Proving Temple's hypothesis for ¹A₁′, ³E′ and ¹E′ in LiH₃⁴⁺ (centred triangle, R = 1.5 bohr)

Two electrons move in the continuum around fixed nuclei: H(1), H(2) and H(3) form an equilateral triangle, at a distance R from Li at its centre, where R = 1.5. In atomic units Ĥ = h₁ + h₂ + 1/r₁₂, with h = −∇²/2 − 3/r_Li − 1/r_H(1) − 1/r_H(2) − 1/r_H(3). Energies omit the nuclear repulsion, 3·3/1.5 + 3·1/2.598 ≈ 7.155. The point group is D3h, with Li at (0, 0, 0), H(1) at (1.50, 0, 0), H(2) at (−0.75, 1.30, 0) and H(3) at (−0.75, −1.30, 0). In each of the sectors ¹A₁′ (totally symmetric), ³E′ (transforming like x) and ¹E′, the levels are E₀ ≤ E₁ ≤ …, with each multiplet counted once. How much repulsion must a bound on E₁ keep for Temple's inequality to bound E₀?

Bounds are rounded outwards (lower ones and ρ down, upper ones up). Gaps and widths come from the printed numbers, and the gaps are rounded up.

For a normalized ψ of K symmetrized correlated Gaussians, λ = ⟨Ĥ⟩ is an upper bound and r = (Ĥ − λ)ψ is the residual. If λ < ρ ≤ E₁, then (Ĥ − E₀)(Ĥ − ρ) ≥ 0, which gives Temple's E₀ ≥ λ − ‖r‖²/(ρ − λ). Even with half its kinetic energy, h is certified to stay above −12. So with T the electrons' kinetic energy and any s > 0, Ĥ + c ≥ (T + s)/2 for c = 24 + s/2. Dividing the product by Ĥ + c discounts the residual's short wavelengths, and gives the weighted bound E₀ ≥ λ − μ(ρ + c)/(ρ − λ) for a certified μ ≥ 2⟨r|(T + s)⁻¹|r⟩. Both norms are rounded up far enough to cover the rounding of λ.

The states of h below −0.85 are counted by the eigenvalues above 1 of its Birman–Schwinger kernel. Expanding that in 2024 Sturmians, with a bound on the rest, shows that eigenvalue number 31 is at most 0.95, so there are only 30: 7×a₁′ + 6×e′ + 4×a₂″ + 3×e″ + a₂′. Gaussian orbitals |i⟩ approximate those, and 2×a₁′ + 2×e′ + a₂″ more, marked °, allow for correlation. Bounds on their residuals prove h ≥ Σ eᵢ|i⟩⟨i| − 0.85(1 − P), where P projects on all 37. These are the main ones used below, with their radius about the centre of charge, their mean inverse distance from each kind of centre (which shows where they sit) and their e:

orbital | √⟨r²⟩ | ⟨1/r_Li⟩ | ⟨1/r_H(1)⟩ | e
1a₁′ | 0.578 | 3.00 | 0.67 | −6.503
1e′ | 1.47 | 0.86 | 0.74 | −3.148
2a₁′ | 1.69 | 0.97 | 0.69 | −2.924
2e′ | 2.0 | 0.61 | 0.60 | −1.968
3a₁′ | 2.2 | 0.56 | 0.51 | −1.762
3e′ | 2.8 | 0.52 | 0.43 | −1.587
4a₁′ | 3.2 | 0.51 | 0.38 | −1.472
4e′ | 3.6 | 0.36 | 0.36 | −1.112
5e′ | 3.7 | 0.34 | 0.32 | −1.063
7a₁′ | 5.3 | 0.31 | 0.24 | −0.891
7e′° | 2.5 | 0.70 | 0.91 | −0.386
9a₁′° | 2.2 | 2.92 | 0.58 | 0.089

Without repulsion a configuration has its bare energy, the sum of its e. A state with an electron outside P is only known to lie above −6.503 − 0.85 = −7.353, a ceiling on every bound from these orbitals. Bazley's projection restores part of the repulsion: by Cauchy–Schwarz, 1/r₁₂ is at least the operator that is (Q r₁₂ Q)⁻¹ on a set Q of configurations and 0 elsewhere, so that replacement lowers every level. A bound is set either by an eigenvalue of the matrix inside Q or by something left outside. Q starts from the lowest two configurations. Each later step adds the lowest one outside if that holds the bound down, and otherwise the one that gains most at that step. The first few give a certificate: with their bare energies D on a diagonal and a rounded matrix M ≥ Q r₁₂ Q, completing squares in D + M⁻¹ − x leaves as many negative ones as there are eigenvalues below x. That is done with the exact M⁻¹ and shown rounded, without terms under 0.0005, and rounding M and x can leave it a little below the table's row for the same configurations. The conclusions use each table's last row, and not these short certificates. Each table also shows how far below λ the two bounds on E₀ fall with that ρ, rounded up.

¹A₁′ has 9·10/2 (a₁′⊗a₁′) + 8·9/2 (e′⊗e′) + 5·6/2 (a₂″⊗a₂″) + 3·4/2 (e″⊗e″) + 1·2/2 (a₂′⊗a₂′) = 103 configurations. With K = 128 (72 s), λ = −11.2853334, ‖r‖² = 0.352, s = 5, c = 26.5 and μ = 1.50×10⁻⁶.

added to Q | its bare energy | ρ set by | ρ | ρ − λ | Temple gap | weighted gap
nothing |  | 1a₁′ 2a₁′ | −9.427 | 1.8583334 | 0.190 | 0.0000138
(1a₁′)² | −6.503 − 6.503 = −13.006 | 1a₁′ 2a₁′ | −9.427 | 1.8583334 | 0.190 | 0.0000138
1a₁′ 2a₁′ | −6.503 − 2.924 = −9.427 | Q's matrix | −8.772 | 2.5133334 | 0.141 | 0.0000106
1a₁′ 4a₁′ | −6.503 − 1.472 = −7.975 | Q's matrix | −8.748 | 2.5373334 | 0.139 | 0.0000105
1a₁′ 9a₁′° | −6.503 + 0.089 = −6.414 | Q's matrix | −8.719 | 2.5663334 | 0.138 | 0.0000104
1a₁′ 7a₁′ | −6.503 − 0.891 = −7.394 | Q's matrix | −8.695 | 2.5903334 | 0.136 | 0.0000104
(1e′)² | −3.148 − 3.148 = −6.296 | Q's matrix | −8.684 | 2.6013334 | 0.136 | 0.0000103
all 103 |  | Q's matrix | −8.655 | 2.6303334 | 0.134 | 0.0000102

Dropping the repulsion already gives ρ > λ. For the first three, with x = −8.749:

rows of M | rows of M⁻¹, to four decimals | diagonal of D + M⁻¹ − x
0.731  −0.245  −0.090 | 1.4568  0.2370  0.0763 | −2.8002
−0.245  1.648  −0.441 | 0.2370  0.6694  0.1024 | −0.0086
−0.090  −0.441  3.090 | 0.0763  0.1024  0.3405 | 1.1145

The quadratic form is about −2.800(v₁ − 0.085v₂ − 0.027v₃)² + 1.117(v₃ + 0.098v₂)² + 0.0009v₂². Outside Q nothing is below 1a₁′ 3a₁′ at −8.265, so E₁ ≥ −8.749, against the table's −8.748.

³E′ has 9·8 (a₁′⊗e′) + 8·7/2 (e′⊗e′) + 8·1 (e′⊗a₂′) + 5·3 (a₂″⊗e″) + 3·2/2 (e″⊗e″) = 126 configurations. With K = 128 (71 s), λ = −8.921194, ‖r‖² = 0.357, s = 5, c = 26.5 and μ = 1.46×10⁻⁵.

added to Q | its bare energy | ρ set by | ρ | ρ − λ | Temple gap | weighted gap
nothing |  | 1a₁′ 2e′ | −8.471 | 0.450194 | 0.793 | 0.000585
1a₁′ 1e′ | −6.503 − 3.148 = −9.651 | 1a₁′ 2e′ | −8.471 | 0.450194 | 0.793 | 0.000585
1a₁′ 2e′ | −6.503 − 1.968 = −8.471 | 1a₁′ 3e′ | −8.090 | 0.831194 | 0.430 | 0.000324
1a₁′ 3e′ | −6.503 − 1.587 = −8.090 | Q's matrix | −7.964 | 0.957194 | 0.373 | 0.000283
1a₁′ 5e′ | −6.503 − 1.063 = −7.566 | Q's matrix | −7.958 | 0.963194 | 0.371 | 0.000282
1a₁′ 7e′° | −6.503 − 0.386 = −6.889 | Q's matrix | −7.952 | 0.969194 | 0.369 | 0.000280
1a₁′ 4e′ | −6.503 − 1.112 = −7.615 | Q's matrix | −7.944 | 0.977194 | 0.366 | 0.000278
all 126 |  | Q's matrix | −7.934 | 0.987194 | 0.362 | 0.000275

Dropping the repulsion already gives ρ > λ. For the first three, with x = −7.965:

rows of M | rows of M⁻¹, to four decimals | diagonal of D + M⁻¹ − x
1.528  −0.111  −0.376 | 0.6809  0.0406  0.0953 | −1.0051
−0.111  1.983  −0.051 | 0.0406  0.5069  0.0152 | 0.0009
−0.376  −0.051  2.707 | 0.0953  0.0152  0.3829 | 0.2579

The quadratic form is about −1.005(v₁ − 0.040v₂ − 0.095v₃)² + 0.267(v₃ + 0.071v₂)² + 0.0012v₂². Outside Q nothing is below 1a₁′ 4e′ at −7.615, so E₁ ≥ −7.965, against the table's −7.964.

¹E′ has 9·8 (a₁′⊗e′) + 8·9/2 (e′⊗e′) + 8·1 (e′⊗a₂′) + 5·3 (a₂″⊗e″) + 3·4/2 (e″⊗e″) = 137 configurations. With K = 128 (68 s), λ = −8.833198, ‖r‖² = 0.437, s = 5, c = 26.5 and μ = 1.88×10⁻⁵.

added to Q | its bare energy | ρ set by | ρ | ρ − λ | Temple gap | weighted gap
nothing |  | 1a₁′ 2e′ | −8.471 | 0.362198 | 1.21 | 0.000936
1a₁′ 1e′ | −6.503 − 3.148 = −9.651 | 1a₁′ 2e′ | −8.471 | 0.362198 | 1.21 | 0.000936
1a₁′ 2e′ | −6.503 − 1.968 = −8.471 | 1a₁′ 3e′ | −8.090 | 0.743198 | 0.588 | 0.000466
1a₁′ 3e′ | −6.503 − 1.587 = −8.090 | Q's matrix | −7.958 | 0.875198 | 0.500 | 0.000399
1a₁′ 5e′ | −6.503 − 1.063 = −7.566 | Q's matrix | −7.951 | 0.882198 | 0.496 | 0.000396
1a₁′ 7e′° | −6.503 − 0.386 = −6.889 | Q's matrix | −7.944 | 0.889198 | 0.492 | 0.000393
1a₁′ 4e′ | −6.503 − 1.112 = −7.615 | Q's matrix | −7.936 | 0.897198 | 0.488 | 0.000389
all 137 |  | Q's matrix | −7.926 | 0.907198 | 0.482 | 0.000385

Dropping the repulsion already gives ρ > λ. For the first three, with x = −7.958:

rows of M | rows of M⁻¹, to four decimals | diagonal of D + M⁻¹ − x
1.409  −0.144  −0.432 | 0.7535  0.0593  0.1230 | −0.9395
−0.144  1.968  −0.066 | 0.0593  0.5132  0.0222 | 0.0002
−0.432  −0.066  2.679 | 0.1230  0.0222  0.3936 | 0.2616

The quadratic form is about −0.940(v₁ − 0.063v₂ − 0.131v₃)² + 0.278(v₃ + 0.108v₂)² + 0.0007v₂². Outside Q nothing is below 1a₁′ 4e′ at −7.615, so E₁ ≥ −7.958.

Below, E₀ is enclosed by λ and the smallest gap. Separate Ritz calculations bound E₁ from above. The width of E₀'s enclosure is given relative to the ionization energy (the ion's ground energy, from a separate trial function, less this level's upper bound: −6.502 + 11.285 = 4.783 for ¹A₁′, −6.502 + 8.921 = 2.419 for ³E′, −6.502 + 8.833 = 2.331 for ¹E′).

sector | leading configurations of E₀ → E₁ (uncertified) | E₀ | width | E₁ | E₁ − E₀
¹A₁′ | (1a₁′)² (96%) → 1a₁′ 2a₁′ (92%) | [−11.2853436, −11.2853334] | 0.00021% | [−8.655, −8.593] | [2.630, 2.693]
³E′ | 1a₁′ 1e′ (98%) → 1a₁′ 2e′ (95%) | [−8.921469, −8.921194] | 0.011% | [−7.934, −7.911] | [0.987, 1.011]
¹E′ | 1a₁′ 1e′ (95%) → 1a₁′ 2e′ (92%) | [−8.833583, −8.833198] | 0.017% | [−7.926, −7.899] | [0.907, 0.935]

The second Ritz value of ψ's Gaussians, −8.591 in ¹A₁′, −7.854 in ³E′ and −7.851 in ¹E′, is above E₁ and would be a false ρ. The lowest triplet is ³E′, as the same methods give ³A₁′ ≥ −8.786, ³A₂″ ≥ −8.505, ³E″ ≥ −7.743 and at least −7.353 in every other sector.